Bounds without integrals for a Coulomb-plus-quadratic potential in two dimensions

(a) A particle in two dimensions has H = −∇² + V with V = r²/4 − 2/r (ħ²/2m = 1). E₀ is its lowest energy. Enclose E₀ between the extremes of local energies.
(b) As in (a), with V = 2r² − 2/r.
(c) As in (a), with V = 9r² − 2/r.

Bounds are rounded outwards (lower ones down, upper ones up). Gaps and percentages come from the rounded numbers as printed.

(a) The ground state has no node, so work among radial states. Here ∇²ψ = ψ″ + ψ′/r, with weight r.

The positive function φ = exp(−∫W dr) has the local energy U = Hφ/φ = V + div W − W², where div W = W′ + W/r. Barta's inequality gives E₀ ≥ inf U. If φ has finite energy, its energy is an average of U, so E₀ ≤ sup U too.

With W = a, U = r²/4 − a² + (a − 2)/r, and inf U is largest near a = 2.01. For W = 81/40,
  div W = 81/(40r) and W² = 6561/1600
  U = r²/4 − 6561/1600 + 1/(40r)
  r(U + 4) = r³/4 − 161r/1600 + 1/40 = (1/4)r(r − 2/5)² + (1/5)(r − 45/128)² + 23/81920 ≥ 0
so E₀ ≥ −4.

With W = br + a, U = (1/4 − b²)r² − 2abr + 2b − a² + (a − 2)/r, and inf U is largest near a = 2.00 and b = 0.0607. For W = r/20 + 2,
  div W = 1/10 + 2/r and W² = r²/400 + r/5 + 4
  U = 99r²/400 − r/5 − 39/10
  U + 3901/990 = 99r²/400 − r/5 + 4/99 = (99/400)(r − 40/99)² ≥ 0
so E₀ ≥ −3901/990 > −3.941.

The same form can make sup U small instead. For W = r/2 + 11/6,
  div W = 1 + 11/(6r) and W² = r²/4 + 11r/6 + 121/36
  U = −11r/6 − 85/36 − 1/(6r)
  r(−173/50 − U) = 11r²/6 − 989r/900 + 1/6 = (11/6)(r − 3/10)² + r/900 + 1/600 ≥ 0
so E₀ ≤ −173/50 = −3.46. Here φ = e^(−r²/4 − 11r/6) decays.

So −3.941 ≤ E₀ ≤ −3.460, a gap of 12% of the kinetic energy (4.17). Numerically (uncertified) E₀ ≈ −3.9103. On the same scale the lower bounds −4.000 and −3.941 miss it by 2.2% and 0.74%, and the upper by 11%.

(b) With W = a, U = 2r² − a² + (a − 2)/r, and inf U is largest near a = 2.06. For W = 13/6,
  div W = 13/(6r) and W² = 169/36
  U = 2r² − 169/36 + 1/(6r)
  r(U + 4) = 2r³ − 25r/36 + 1/6 = (r − 1/3)²(2r + 21/16) + (1/48)(r − 1)² ≥ 0
so E₀ ≥ −4.

With W = br + a, U = (2 − b²)r² − 2abr + 2b − a² + (a − 2)/r, and inf U is largest near a = 2.00 and b = 0.417. For W = r/2 + 2,
  div W = 1 + 2/r and W² = r²/4 + 2r + 4
  U = 7r²/4 − 2r − 3
  U + 25/7 = 7r²/4 − 2r + 4/7 = (7/4)(r − 4/7)² ≥ 0
so E₀ ≥ −25/7 > −3.58.

The same form can make sup U small instead. For W = 3r/2 + 7/4,
  div W = 3 + 7/(4r) and W² = 9r²/4 + 21r/4 + 49/16
  U = −r²/4 − 21r/4 − 1/16 − 1/(4r)
  r(−37/16 − U) = r³/4 + 21r²/4 − 9r/4 + 1/4 = (81/16)(r − 2/9)² + r³/4 + 3r²/16 ≥ 0
so E₀ ≤ −37/16 < −2.31. Here φ = e^(−3r²/4 − 7r/4) decays.

So −3.58 ≤ E₀ ≤ −2.31, a gap of 26% of the kinetic energy (4.96). Numerically (uncertified) E₀ ≈ −3.396. On the same scale the lower bounds −4.00 and −3.58 miss it by 12% and 3.7%, and the upper by 22%.

(c) With W = a, U = 9r² − a² + (a − 2)/r, and inf U is largest near a = 2.21. For W = 5/2,
  div W = 5/(2r) and W² = 25/4
  U = 9r² − 25/4 + 1/(2r)
  r(U + 23/6) = 9r³ − 29r/12 + 1/2 = 9r(r − 1/4)² + (9/2)(r − 1/3)² + r/48 ≥ 0
so E₀ ≥ −23/6 > −3.84.

With W = br + a, U = (9 − b²)r² − 2abr + 2b − a² + (a − 2)/r, and inf U is largest near a = 2.00 and b = 1.39. For W = 3r/2 + 2,
  div W = 3 + 2/r and W² = 9r²/4 + 6r + 4
  U = 27r²/4 − 6r − 1
  U + 7/3 = 27r²/4 − 6r + 4/3 = (27/4)(r − 4/9)² ≥ 0
so E₀ ≥ −7/3 > −2.34.

The same form can make sup U small instead. For W = 3r + 3/2,
  div W = 6 + 3/(2r) and W² = 9r² + 9r + 9/4
  U = −9r + 15/4 − 1/(2r)
  r(−3/8 − U) = 9r² − 33r/8 + 1/2 = 9(r − 11/48)² + 7/256 ≥ 0
so E₀ ≤ −3/8 < −0.37. Here φ = e^(−3r²/2 − 3r/2) decays.

So −2.34 ≤ E₀ ≤ −0.37, a gap of 29% of the kinetic energy (6.68). Numerically (uncertified) E₀ ≈ −1.945. On the same scale the lower bounds −3.84 and −2.34 miss it by 28% and 5.9%, and the upper by 24%.